Saturation field of competing exchange on the deltoidal trihexagonal lattice with centred squares, J = (1, −1, 0.6, 1, 0.4)

Spins 1/2 sit on the infinite deltoidal trihexagonal lattice with centred squares. Its 2D cell has twelve sites (A, B1 to B3, C1, C2, D1 to D6), and B1(−1,1) is B1 shifted by (−1,1) cells. Each cell's 36 bonds form five symmetry classes:
class 1, J₁ = 1: A–B1, A–B1(−1,1), A–B2, A–B2(0,1), A–B3, A–B3(−1,0) (making a connected net)
class 2, J₂ = −1: B1–C1, B1–C2, B2–C1, B2–C2(−1,0), B3–C1(0,1), B3–C2 (making a connected net)
class 3, J₃ = 0.6: B1–D1, B1–D2, B1–D3, B1–D5, B2–D1, B2–D2(−1,0), B2–D4(−1,0), B2–D6(0,−1), B3–D3(0,1), B3–D4, B3–D5, B3–D6 (spokes, making a connected net)
class 4, J₄ = 1: C1–D1, C1–D3, C1–D6(0,−1), C2–D2, C2–D4, C2–D5 (spokes, making three-arm stars)
class 5, J₅ = 0.4: A–D1, A–D2(−1,1), A–D3(−1,1), A–D4(−1,0), A–D5, A–D6 (spokes, making six-arm stars)
H = Σ J Sᵢ·Sⱼ − h Σ Sᶻᵢ counts each bond once, with ħ = 1. Bound h*, the least h at which the fully polarized state is a ground state.

Bounds are rounded outwards (lower ones down, upper ones up). Gaps come from the printed bounds.

Let p₁, p₂, p₃, p₄, p₅ average the singlet projector Π = 1/4 − S·S by class, and n average ν = 1/2 − Sᶻ. A cell's energy exceeds the polarized state's by −6p₁ + 6p₂ − 7.2 p₃ − 6p₄ − 2.4 p₅ + 12hn. Since 0 ≤ Πᵢⱼ ≤ νᵢ + νⱼ, and the antiferromagnetic couplings sum to 8.4 at A, 4.4 at B1, 3 at C1 and 2.6 at D1, h* ≤ 8.4.

Give a magnon, or one flipped spin, the amplitudes u = 11, −3, −3, −3, −1, −1, 0, 0, 0, 0, 0, 0 on A, B1, B2, B3, C1, C2, D1, D2, D3, D4, D5, D6 in every cell. A bond's Π is then (Δu)²/2, and by class Σ(Δu)² is 6 × 14² = 1176, 6 × 2² = 24, 12 × 3² = 108, 6 × 1² = 6 and 6 × 11² = 726. So h* ≥ (1176 − 24 + 0.6 × 108 + 6 + 0.4 × 726)/(2 × 150) = 1261/250 = 5.044.

This optimized state lies below the polarized one for h under its entry, by interval arithmetic.
state | h* ≥
one magnon, with Bloch phases (0°, 0°) per cell | 5.045
A search for compact bound states of two, three or four magnons found none that beats one magnon.

Spread the coefficients of −6p₁ + 6p₂ − 7.2 p₃ − 6p₄ − 2.4 p₅ + 12hn over a cluster to make an operator W, perhaps with added terms whose weights cancel over equivalent places. If W ≥ 0, then summing its symmetry copies shows that no state lies below the polarized one, so h* ≤ h. Here is one of 12 clusters tried with tuned weights, the best trade-off of bound and simplicity in its size range:
I, D1 with its four neighbours: D1, C1, A, B1, B2
The table has the best h at which a search by Newton's method certified each, to 0.001, with the number of free weights in brackets.
cluster | sites | equal weights | tuned weights | added pair terms | added three-site terms | gap relative to 5.045 | seconds
I | 5 | 5.046 | none free | none free | none free | 0.020% | 0.1

At h = 5.05, number the sites of I from 1 to 5 and share out these weights evenly:
Π, class 1, total −6: −6 over 3–4, 3–5
Π, class 2, total 6: 6 over 2–4, 2–5
Π, class 3, total −7.2: −7.2 over 1–4, 1–5
Π, class 4, total −6: −6 over 1–2
Π, class 5, total −2.4: −2.4 over 1–3
ν, A sites, total 5.05: 5.05 over 3
ν, B sites, total 15.15: 15.15 over 4, 5
ν, C sites, total 10.1: 10.1 over 2
ν, D sites, total 30.3: 30.3 over 1
With 1 to 5 flipped spins, W's lowest levels are 0.0046, 6.1, 13, 22, 61. Interval Cholesky factorization proves W ≥ 0.0046 outside the polarized state, where it vanishes, so h* ≤ 5.05. The table's 5.046 comes from a separate certificate at that h, with equal weights.

The best upper bound is the table's entry for I with equal weights, whose certificate isn't printed. So 5.045 ≤ h* ≤ 5.046. The two sides are only 0.001 apart.